The transverse-field Ising model on a polyhedron of 12 triangles and 3 quadrilaterals, at Γ = 2

With Pauli matrices on 11 sites, H = C − Γ Σ Xᵢ and C = Σ J ZᵢZⱼ over 24 bonds:
J = 1 on the path 1–2–…–11, 1–6, 1–11, 2–4, 2–9, 2–11, 3–8, 3–9, 4–6, 5–7, 5–8, 6–11, 7–10, 7–11, 9–11
Bound the lowest energy E₀.

Bounds are rounded outwards (lower ones down, upper ones up), and the values g(b) are rounded down before they are summed. Errors come from the printed bounds.

C is least, −10, in 24 configurations, such as {1,4,7,9} down, which frustrates 2–3, 2–11, 3–8, 5–6, 5–8, 6–11, 10–11. So −10 − 11×2 = −32 ≤ E₀ ≤ −22, the energy with every X = 1. Give each site half of its bonds' energy, of size at most ½Σ|J|. Xᵢ anticommutes with that, so E₀ ≥ −2×√(2² + 1.5²) − 4×√(2² + 2²) − 4×√(2² + 2.5²) − √(2² + 3²) ≥ −32.726. That ignores frustration. Sharing out only 0.4C, and bounding the rest by C's minimum, E₀ ≥ −0.6×10 − 2×√(2² + 0.6²) − 4×√(2² + 0.8²) − 4×√(2² + 1²) − √(2² + 1.2²) ≥ −30.070.

No off-diagonal element is positive, so E₀ ≥ min Hψ/ψ over configurations, for any ψ > 0 (Barta). Take ψ = r^(C/2) with r = 0.83. If flipping site i raises C by 2bᵢ, then Hψ/ψ = Σ g(bᵢ) with g(b) = −b/2 − 2×0.83ᵇ, which is at least −3.654 at b = 6, −3.288 at 5, −2.95 at 4, −2.644 at 3, −2.378 at 2, −2.16 at 1, −2 at 0, −1.91 at −1, −1.904 at −2, −1.998 at −3, −2.215 at −4, −2.578 at −5, −3.118 at −6. The worst configuration at each value of C:
C | configurations | down spins of the worst | Hψ/ψ
−10 | 24 | {1,4,7,9} | 2g(5) + g(4) + g(3) + 3g(1) + 4g(0) ≥ −26.65
−8 | 86 | {1,2,6,8,10} | g(4) + 3g(3) + g(2) + 2g(1) + 3g(0) + g(−1) ≥ −25.49
−6 | 180 | {1,3,7,9} | g(5) + 2g(3) + 2g(2) + 2g(1) + g(0) + g(−1) + 2g(−2) ≥ −25.37
−4 | 292 | {2,6,8} | 2g(5) + g(4) + g(1) + 3g(0) + 2g(−1) + g(−2) + g(−3) ≥ −25.408
−2 | 376 | {1,7,9} | 2g(5) + g(3) + g(1) + 2g(0) + 2g(−1) + 2g(−2) + g(−4) ≥ −25.223
0 | 336 | {1,4,7} | g(5) + g(4) + g(3) + g(1) + g(0) + 2g(−1) + 3g(−2) + g(−5) ≥ −25.152
2 | 220 | {1,3,5} | 2g(4) + g(3) + 2g(0) + 2g(−1) + 3g(−3) + g(−4) ≥ −24.573
4 | 200 | {2,6} | 2g(5) + g(1) + g(0) + 3g(−2) + 3g(−3) + g(−4) ≥ −24.657
6 | 168 | {4,7} | g(5) + g(4) + g(0) + 2g(−1) + 2g(−2) + 2g(−3) + g(−4) + g(−5) ≥ −24.655
8 | 80 | {3,5} | 2g(4) + 2g(0) + 6g(−3) + g(−6) ≥ −25.006
10 | 44 | {1,4} | g(4) + g(3) + 2g(−1) + 2g(−2) + g(−3) + 2g(−4) + 2g(−5) ≥ −24.806
12 | 20 | {1…10} | g(6) + 2g(−1) + 4g(−3) + 4g(−4) ≥ −24.326
14 | 8 | {2} | g(5) + g(−1) + 2g(−2) + 2g(−3) + 3g(−4) + 2g(−5) ≥ −24.803
16 | 8 | {3} | g(4) + 2g(−2) + 4g(−3) + g(−4) + 2g(−5) + g(−6) ≥ −25.239
18 | 4 | {1} | g(3) + 3g(−3) + 5g(−4) + 2g(−5) ≥ −24.869
24 | 2 | {} | 2g(−3) + 4g(−4) + 4g(−5) + g(−6) ≥ −26.286
So Barta's bound is E₀ ≥ −26.65.

The eigenvector certifies −24.36615 ≤ E₀ ≤ −24.36614. It has mean X ≈ 0.91, and weight ≈ 0.11 on the 24 minima of C. Optimized Barta and Rayleigh bounds, with sizes counted after symmetry, and errors from that upper end relative to the 2.36614 that it gains below −22:
  log ψ ∝ C (1 parameter): −26.619 (95.2%) and −24.291 (3.2%)
  a weight per bond (7 parameters): −26.145 (75%) and −24.304 (2.6%)
  + ZᵢZⱼ at distance 2 (19 parameters, 0.1 s): −24.718 (15%) and −24.3633 (0.12%)
  + all ZᵢZⱼ (20 parameters): −24.644 (12%) and −24.3646 (0.065%)
  + any function of each bᵢ (32 parameters): −24.464 (4.1%) and −24.36575 (0.016%)
Minimizing ⟨H⟩ subject only to ⟨O†O⟩ ≥ 0 needs no enumeration. It gives −24.560 (8.2%; 65 moments) with O spanned by 1 and single Paulis, −24.560 (8.2%; 172 moments) with bond ZZ too and −24.377 (0.46%; 1311 moments, 2 s) with all bond strings.

The two simple lower bounds at other fields, each retuned, with wC shared out among the sites and the rest bounded by C's minimum:
Γ | w | anticommutation ≥ | r | Barta ≥ | E₀ ≤
0.25 | 0.05 | −12.51 | 0.572 | −11.54 | −10.93
1 | 0.2 | −20.04 | 0.744 | −17.41 | −15.28
3 | 0.6 | −40.11 | 0.8716 | −36.59 | −34.66
10 | 1 | −112.69 | 0.9538 | −111.36 | −110.56